Weighted clusters for the spin-1/2 Heisenberg model in a field on a bond-depleted body-centred cubic lattice, J = (0.2, 1, 0.3), h = 1.5

Spins 1/2 sit on an infinite body-centred cubic lattice with 1/8 of its bonds removed. Its 3D cell has four sites (A1, A2, B1, B2), and B1(1,1,0) is B1 shifted by (1,1,0) cells. Each cell's 14 bonds form three symmetry classes:
class 1, J₁ = 0.2: A1–B1, A1–B1(1,1,0), A1–B2, A1–B2(−1,−1,0), A2–B1, A2–B1(1,1,0), A2–B2(0,0,1), A2–B2(−1,−1,1) (making sheets)
class 2, J₂ = 1: A1–A1(1,0,0), A1–A1(0,1,0), A2–A2(1,0,0), A2–A2(0,1,0) (making sheets)
class 3, J₃ = 0.3: B1–B1(0,1,0), B2–B2(1,0,0) (making chains)
H = Σ J Sᵢ·Sⱼ − h Σ Sᶻᵢ counts each bond once, with h = 1.5 and ħ = 1. Bound the ground-state energy per site, e.

Bounds are rounded outwards (lower ones down, upper ones up), and the levels in the term-by-term sum down. Unless stated otherwise, gaps and percentages come from the printed numbers.

Let c₁, c₂, c₃ be the means of ⟨S·S⟩ over each class and m(A), m(B) those of ⟨Sᶻ⟩ over each letter's sites. Then e = 0.4 c₁ + c₂ + 0.15 c₃ − 0.75 m(A) − 0.75 m(B). Let each bond take the field 0.3125 |J| from an A site and (15/14)|J| from a B site. One bond splits by its total Sᶻ, with levels −0.05 ± √(0.1² + (17/224)²), −99/1120, 211/1120 in class 1; −0.75, 0.25, −0.0625, 0.5625 in class 2; −0.225, 0.075, −69/280, 111/280 in class 3. Term by term, e ≥ −2 × 0.1756 − 0.75 − (1/2) × 0.2465 > −1.2245.

Any state bounds e from above. These repeat a unit along the given cell vectors, perhaps with commuting or disjoint gates on top, so that interval arithmetic can evaluate them on the infinite lattice.
optimized unit | repeated by | e ≤
eight unentangled spins | (1,1,0) (1,−1,0) (0,0,1) | −0.6467
eight spins with 28 commuting gates exp(−iθSᶻSᶻ), one a bond, in local axes | (1,1,0) (1,−1,0) (0,0,1) | −0.7037
one 16-site, one 6-site and one 2-site cluster | (2,0,0) (1,3,0) (0,0,1) | −0.6840
one 16-site cluster joined by two 4-site and four 2-site gates | (2,0,0) (1,1,−1) (0,2,0) | −0.7103

For Anderson's cluster bound, spread one cell's total couplings, 1.6 for c₁, 4 for c₂, 0.6 for c₃, −3 for m(A) and −3 for m(B), over the matching terms in a cluster, to make an operator W. Averaged over its symmetry copies, ⟨W⟩ = 4e in the ground state, so e ≥ λ/4 for its lowest eigenvalue λ. The weights can be tuned, and other terms added with weights that cancel over equivalent places, since neither changes that average. These are six of 50 clusters tried with tuned weights, each the best trade-off of bound and simplicity in its size range, except V, picked as a weaker contrast:
I, a square with two of its 19 neighbours: A1, B1, B1(0,1,0), A1(0,1,0), A1(−1,0,0), A1(−1,1,0)
II, a square with four of its 18 neighbours: A1, B1, B1(0,1,0), A1(−1,0,0), A1(0,1,0), A1(−1,−1,0), A1(0,−1,0), A1(−1,1,0)
III, a class-2 bond with eight of its 14 neighbours: A1, A1(1,0,0), A1(0,−1,0), A1(1,1,0), B2, B2(0,−1,0), A1(0,1,0), A1(1,−1,0), B2(1,0,0), B2(−1,−1,0)
IV, a class-2 bond with ten of its 14 neighbours: A1, A1(1,0,0), A1(0,−1,0), A1(1,1,0), B2, B2(0,−1,0), A1(0,1,0), A1(1,−1,0), B2(1,0,0), B2(−1,−1,0), A1(−1,0,0), A1(2,0,0)
V, a class-2 square with eight of its 22 neighbours: A1, A1(1,0,0), A1(1,1,0), A1(0,1,0), B1(0,1,0), B2(0,1,0), B2(0,−1,0), B1(2,1,0), B1, B2(1,1,0), B2(−1,−1,0), B1(2,2,0)
VI, a class-2 bond with twelve of its 14 neighbours: A1, A1(1,0,0), B1(1,0,0), B1(1,1,0), A1(0,−1,0), A1(1,1,0), B2, B2(0,−1,0), A1(0,1,0), A1(1,−1,0), B2(1,0,0), B2(−1,−1,0), A1(−1,0,0), A1(2,0,0)

The table has certified lower bounds on e, with the number of free weights in brackets. The gap is from a row's best bound to the best trial state's energy, relative to that energy's magnitude, 0.7103.
cluster | sites | bonds by class | equal weights | tuned weights | added pair terms | added three-site terms | gap | seconds
I | 6 | 3+4+1 | −0.8679 | −0.8599 (9) | −0.8598 (23) | −0.8598 (51) | 21% | 0.3
II | 8 | 4+7+1 | −0.8158 | −0.7885 (6) | −0.7858 (16) | −0.7817 (37) | 10% | 0.7
III | 10 | 6+7+2 | −0.8147 | −0.7847 (8) | −0.7817 (24) | −0.7781 (66) | 9.5% | 3
IV | 12 | 6+9+2 | −0.8376 | −0.7527 (10) | −0.7467 (44) | −0.7431 (184) | 4.6% | 47
V | 12 | 8+4+4 | −0.8502 | −0.8502 (3) | −0.8502 (7) | −0.8502 (15) | 20% | 1
VI | 14 | 10+9+3 | −0.8315 | −0.7501 (14) | −0.7441 (68) | not run | 4.8% | 27
On IV, tuned weights close 67% of the gap from −0.8376, added pair terms 4.7% and added three-site terms 2.8%. The 10 sites of III beat the 12 of V by 0.0721.

Number the sites of IV from 1 to 12. Each row's terms share its weight evenly.
for | terms | equal weight | mean in a ground state of that W | tuned weight
c₁ | 1–5, 2–6 | 8/15 | −0.182 | 0.76
c₁ | 1–10, 2–9 | 8/15 | −0.143 | 0.61
c₁ | 3–6, 4–5 | 8/15 | −0.137 | 0.23
c₂ | 1–2 | 4/9 | −0.293 | 1.01
c₂ | 1–3, 2–4 | 8/9 | −0.377 | 0.97
c₂ | 1–7, 2–8 | 8/9 | −0.371 | 0.96
c₂ | 1–11, 2–12 | 8/9 | −0.246 | 0.93
c₂ | 3–8, 4–7 | 8/9 | −0.430 | 0.13
c₃ | 5–9, 6–10 | 0.6 | 0.185 | 0.6
m(A) | 1, 2 | −0.75 | −0.091 | −2.18
m(A) | 3, 4 | −0.75 | 0.042 | −0.38
m(A) | 7, 8 | −0.75 | 0.186 | −0.25
m(A) | 11, 12 | −0.75 | 0.438 | −0.19
m(B) | 5, 6 | −1.5 | 0.444 | −1.79
m(B) | 9, 10 | −1.5 | 0.481 | −1.21
Equal weights let m(A) be −0.091 on site 1 but 0.438 on the equivalent site 11. Tuning gives these two terms the weights −1.1 and −0.095, and both means become 0.092 in a mixture of the tuned W's lowest states. For total Sᶻ = 1, 2, 3, 4, 5, W's lowest levels are −2.9237, −3.0101, −3.0110, −2.9284, −2.6385, and no other sector goes below the least of them. With these rounded weights, interval Cholesky factorization proves W ≥ −3.0110, so e ≥ −0.7528. The table's −0.7527 comes from a separate certificate, with the weights tuned to seven decimals.

That optimum still tells apart operators that the lattice makes equivalent. Added terms equalize the sets (a), (b) and (c) in turn, each the best of up to four tried, using three of the 34 further free weights.
set | added terms | mean just before its turn | weight
(a) | SˣSˣ + SʸSʸ on 1–8, 2–7 | 0.191 | −0.26
(a) | SˣSˣ + SʸSʸ on 3–11, 4–12 | 0.230 | 0.26
(b) | SˣSˣ + SʸSʸ on 1–12, 2–11 | 0.186 | −0.26
(b) | SˣSˣ + SʸSʸ on 3–7, 4–8 | 0.220 | 0.26
(c) | SˣSˣ + SʸSʸ on 1–4, 2–3 | 0.186 | −0.25
(c) | SˣSˣ + SʸSʸ on 7–11, 8–12 | 0.226 | 0.25
The 15 earlier weights are now 0.77, 0.63, 0.2, 1, 0.99, 0.99, 0.97, 0.05, 0.6, −2.12, −0.38, −0.26, −0.24, −1.74, −1.26. With this rounding, W ≥ −2.9975, so e ≥ −0.7494, a gain of 0.0034. With unrounded weights, the three steps bring 37%, 27% and 36% of the gain. The table's −0.7467 comes from a separate certificate, with all 44 free weights tuned to seven decimals.

The best lower bound is the table's entry for IV with added three-site terms, whose certificate isn't printed. So −0.7431 ≤ e ≤ −0.7103, which is 0.0636 to 0.0964 below the unentangled state's −0.6467.
uncertified mean | optimum of cluster IV | best trial state | difference × coefficient in e
c₁ | −0.0778 | −0.0353 | 0.0170
c₂ | −0.3349 | −0.2994 | 0.0355
c₃ | 0.1714 | 0.1804 | 0.0014
m(A) | 0.0776 | 0.1011 | −0.0176
m(B) | 0.4594 | 0.4641 | −0.0035
The last column adds up to 0.0328, which is cluster IV's gap.

Retuning cluster IV, without added terms, at other values of h gives these bounds, beside some of its uncertified means:
h | e ≥ | m(A) | m(B)
0 | −0.5413 | 0.00 | 0.00
0.5 | −0.5525 | 0.03 | 0.12
1 | −0.6283 | 0.05 | 0.39
2 | −0.9016 | 0.13 | 0.48
2.5 | −1.0608 | 0.19 | 0.49
3.5 | −1.4286 | 0.29 | 0.50
Used as a trial state at another h, the original ground state has energy e + (−0.5 m(A) − 0.5 m(B))(h − 1.5), which can't be below that row's bound. Since e ≤ −0.7103, h = 2.5 gives 0.5 m(A) + 0.5 m(B) ≤ (−1.0608 + 0.7103)/(−1) ≤ 0.351 and h = 1 gives 0.5 m(A) + 0.5 m(B) ≥ (−0.6283 + 0.7103)/0.5 ≥ 0.164.